A one-dimensional cluster A₂BC with contact forces

The real line holds two bosons A of mass 1, one particle B of mass 4 and one particle C of mass 5. H = Σpᵢ²/2mᵢ + Σgᵢⱼδ(xᵢ − xⱼ) over six pairs (ħ = 1), where g(AA) = −1, g(AB) = −1, g(AC) = −2 and g(BC) = 0. Is A₂BC stable, and where is the bottom E of its spectrum?

Decimal bounds, including those on the margin of stability, are rounded outwards (lower ones down, upper ones up). Percentages come from the printed bounds.

A pair of reduced mass μ has the cusp exp(−κ|x|), with κ = −μg: κ(AA) = 1 × 1/2 = 1/2, κ(AB) = 1 × 4/5 = 4/5, κ(AC) = 2 × 5/6 = 5/3 and κ(BC) = 0 × 20/9 = 0. So A₂ is bound at −½ × 1/2 × 1 = −1/4, AB is bound at −½ × 4/5 × 1 = −2/5 and AC is bound at −½ × 5/3 × 2 = −5/3.

Hall–Post: the internal kinetic energy is the sum of the pairs' relative ones with weights (mᵢ + mⱼ)/11, and each weight divides that pair's energy. That gives E ≥ −(1/4)/(2/11) − 2 × (2/5)/(5/11) − 2 × (5/3)/(6/11) = −16643/1800 ≥ −9.2462.

Barta: E is at least the least Hψ/ψ of any positive ψ. The product ψ of the six cusps cancels every δ, and decays in each gap at the rate a = Σκ of the pairs spanning it. With vᵢ = −∂ᵢ ln ψ/mᵢ, the six orderings up to reflection have
ordering | a | v | Hψ/ψ = −Σ½mv² | probability, rounded to sum to 1
AABC | 89/30, 74/15, 10/3 | −89/30, −59/30, 2/5, 2/3 | −7921/1800 − 3481/1800 − 8/25 − 10/9 = −6989/900 | 0.0760
AACB | 89/30, 74/15, 8/5 | −89/30, −59/30, 2/3, 2/5 | −7921/1800 − 3481/1800 − 10/9 − 8/25 = −6989/900 | 0.1583
ABAC | 89/30, 89/30, 10/3 | −89/30, 0, −11/30, 2/3 | −7921/1800 − 121/1800 − 10/9 = −5021/900 | 0.1263
ABCA | 89/30, 89/30, 89/30 | −89/30, 0, 0, 89/30 | −7921/1800 − 7921/1800 = −7921/900 | 0.1420
ACAB | 89/30, 89/30, 8/5 | −89/30, 0, 41/30, 2/5 | −7921/1800 − 1681/1800 − 8/25 = −5089/900 | 0.2632
BAAC | 8/5, 89/30, 10/3 | −2/5, −41/30, −11/30, 2/3 | −8/25 − 1681/1800 − 121/1800 − 10/9 = −2189/900 | 0.2342
The least value, in ABCA, proves E ≥ −7921/900 ≥ −8.8012. The probabilities go as 1/Πa, and averaging with their unrounded values gives E ≤ −5.8312.

The v need not be a gradient. Squaring ∂ᵢ + mᵢvᵢ proves E ≥ −max Σ½mv² whenever the separation speeds of two neighbours, before and after their exchange, add up to at least −2g: 2 for AA, 2 for AB, 4 for AC and 0 for BC. The optimum rounds to this, with v reversed and negated in mirror images.
ordering | v | Σ½mv²
AABC | −2.75, −1.75, 0.43, 0.55 | 6.43855
AACB | −2.75, −1.75, 0.55, 0.43 | 6.43855
ABAC | −2.77, −0.35, −0.53, 0.94 | 6.4309
ABCA | −2.53, 0, 0, 2.53 | 6.4009
ACAB | −2.79, −0.36, 1.34, 0.81 | 6.42605
BAAC | −0.99, −1.41, −0.41, 1.16 | 6.4023
In ABCA, for instance, AB has 2.53 − 0.53 = 2 with BACA, BC has 0 + 0 = 0 with ACBA and CA has 2.53 + 1.47 = 4 with ABAC. Hence E ≥ −6.43855.

For an upper bound, let the rate in a gap depend freely on the two groups that it separates: a = 2.8 for A–ABC, 2.5 for B–A₂C, 4.2 for C–A₂B, 4.7 for A₂–BC and 3.8 for AB–AC.
ordering | probability | v | Σ½mv² | contacts Σga
AABC | 0.1083 | −2.8, −1.9, 0.125, 0.84 | 7.520 | −2.8 − 4.7 = −7.5
AACB | 0.1819 | −2.8, −1.9, 0.44, 0.625 | 6.990 | −2.8 − 9.4 = −12.2
ABAC | 0.1339 | −2.8, −0.25, −0.4, 0.84 | 5.889 | −2.8 − 3.8 − 8.4 = −15
ABCA | 0.2009 | −2.8, −0.25, 0.2, 2.8 | 8.065 | −2.8 − 5.6 = −8.4
ACAB | 0.2250 | −2.8, −0.2, 1.3, 0.625 | 5.646 | −5.6 − 7.6 − 2.5 = −15.7
BAAC | 0.1500 | −0.625, −1.3, −0.4, 0.84 | 3.470 | −2.5 − 3.8 − 8.4 = −14.7
The unrounded entries give E ≤ −6.1794, and sums of 3, 8 and 24 such functions, with identical particles told apart and then symmetrized, give −6.2371, −6.2542 and −6.2595 (0.72 s).

Against E ≤ −6.2595, relative gaps are 48% for Hall–Post, 41% for Barta and 2.6% for the unrounded v, whose bound is −6.4223 (30 ms). Uncertified, the optimum's multipliers (and the trial state) give probability 0.196 (0.219) to ACAB, 0.250 (0.216) to ABCA and 0.200 (0.187) to AACB, the trial state's three likeliest orderings, while ⟨δ⟩ is 1.40 (1.37) for AA, 1.57 (1.48) for AB, 2.08 (2.05) for AC and 1.33 (1.57) for BC.

The same bound on the fragments gives thresholds of at least −4.3849 for B + A₂C, at least −2.4611 for A + ABC, −31/15 for AB + AC, at least −1.4035 for C + A₂B and −1/4 for A₂ + BC. So A₂BC is stable, by at least 1.8746, or about 30% of |E|.